Entropy of the four-colouring problem on the square lattice

The infinite square lattice has a site at each integer (x,y). Bonds join sites that differ by (1,0) or (0,1). Each site has one of the colours a, b, c, d, and δᵢⱼ is 1 for equal colours and 0 otherwise. The Boltzmann weight has a factor (1 − δᵢⱼ) for each bond. Bound κ = lim Z^(1/N), where Z sums these weights on a rectangle of N sites with free boundaries. The entropy per site is ln κ.

Bounds are rounded outwards (lower ones down, upper ones up). Gaps and percentages come from the printed numbers.

Let λₙ and μₙ be the growth factors of Z per row on an open strip and on a cylinder, with rows of n sites. Building Z column by column instead uses a matrix S that is symmetric, because the weights are mirror symmetric. Rayleigh's principle for S, with half of a strip as trial vector, gives κ^(n−m) ≥ λₙ/λₘ for odd m < n, and tr Sⁿ gives κⁿ ≤ μₙ for even n (Calkin–Wilf).

Each growth factor is the top eigenvalue of a transfer matrix T. Rows equivalent under spatial symmetry or any permutation of the states form one class. Entry (i, j) sums the weights of all rows of class j that can follow one of class i. Rows that are forbidden, or that nothing can follow, are left out.

Strip of 1, on a alone: λ₁ = 3.
Strip of 2, on ab alone: λ₂ = 7. Closing it changes nothing, so μ₂ = λ₂.
Strip of 3, on aba, abc: T = [7 10; 5 11], so λ₃ = 9 + 3√6 ≈ 16.348.
Cylinder of 3, on abc alone: μ₃ = 11.
Strip of 4, on abab, abac, abca, abcd: T = [7 20 6 8; 5 19 7 8; 3 14 11 8; 4 16 8 9] has the characteristic factor x³ − 45x² + 267x − 263, so λ₄ ≈ 38.189.
Cylinder of 4, on abab, abac, abcd: T = [7 20 8; 5 19 8; 4 16 9] has the characteristic factor x² − 34x + 73, so μ₄ = 17 + 6√6 ≈ 31.697.
Strip of 5, on ababa, ababc, abaca, abacb, abacd, abcab, abcad, abcba, abcbd, abcda: T = [7 20 10 12 16 2 8 10 6 8; 5 18 8 12 14 5 11 7 8 6; 5 16 11 14 16 3 8 8 6 8; 3 12 7 16 13 7 14 5 6 5; 4 14 8 13 15 6 12 6 6 6; 1 10 3 14 12 11 16 4 5 5; 2 11 4 14 12 8 15 5 6 6; 5 14 8 10 12 4 10 11 8 8; 3 16 6 12 12 5 12 8 9 6; 4 12 8 10 12 5 12 8 6 9] maps (59, 55, 56, 51, 53, 46, 48, 53, 52, 50) to (5251, 4932, 5011, 4555, 4694, 4123, 4262, 4722, 4639, 4482), so 4694/53 ≤ λ₅ ≤ 4932/55. Numerically, λ₅ ≈ 89.210.

Each eigenvalue lies between a Rayleigh quotient and the largest ratio (Tv)ᵢ/vᵢ of a positive vector (Collatz–Wielandt), and what follows uses those enclosures unrounded, or the exact values. The table takes the best m, and gives the least gap so far in ln κ over the entropy, Δ ≈ 0.849 per site. The time at n = 5 includes finding μ₅.
n | m | κ ≥ | κ ≤ | gap/Δ | time
2 | 1 | 2.3333 | 2.6458 | 15% | <0.01 s
3 | 1 | 2.3344 | – | 15% | <0.01 s
4 | 3 | 2.3359 | 2.3728 | 1.8% | <0.01 s
5 | 3 | 2.3359 | – | 1.8% | 0.02 s
6 | 5 | 2.3360 | 2.3434 | 0.37% | 0.08 s
7 | 5 | 2.3360 | – | 0.37% | 0.07 s
8 | 7 | 2.3360 | 2.3379 | 0.096% | 2 s
9 | 7 | 2.3360 | – | 0.096% | 2 s

Parity matters here: μ₃^(1/3) = 2.224 is below κ.

Altogether 2.3360 ≤ κ ≤ 2.3379, so 0.84844 ≤ ln κ ≤ 0.84926. Averaging each interaction independently, like Pauling, gives κ ≈ 4 × (3/4)² = 2.2500, whose logarithm lies 4.4% of Δ below the lower bound.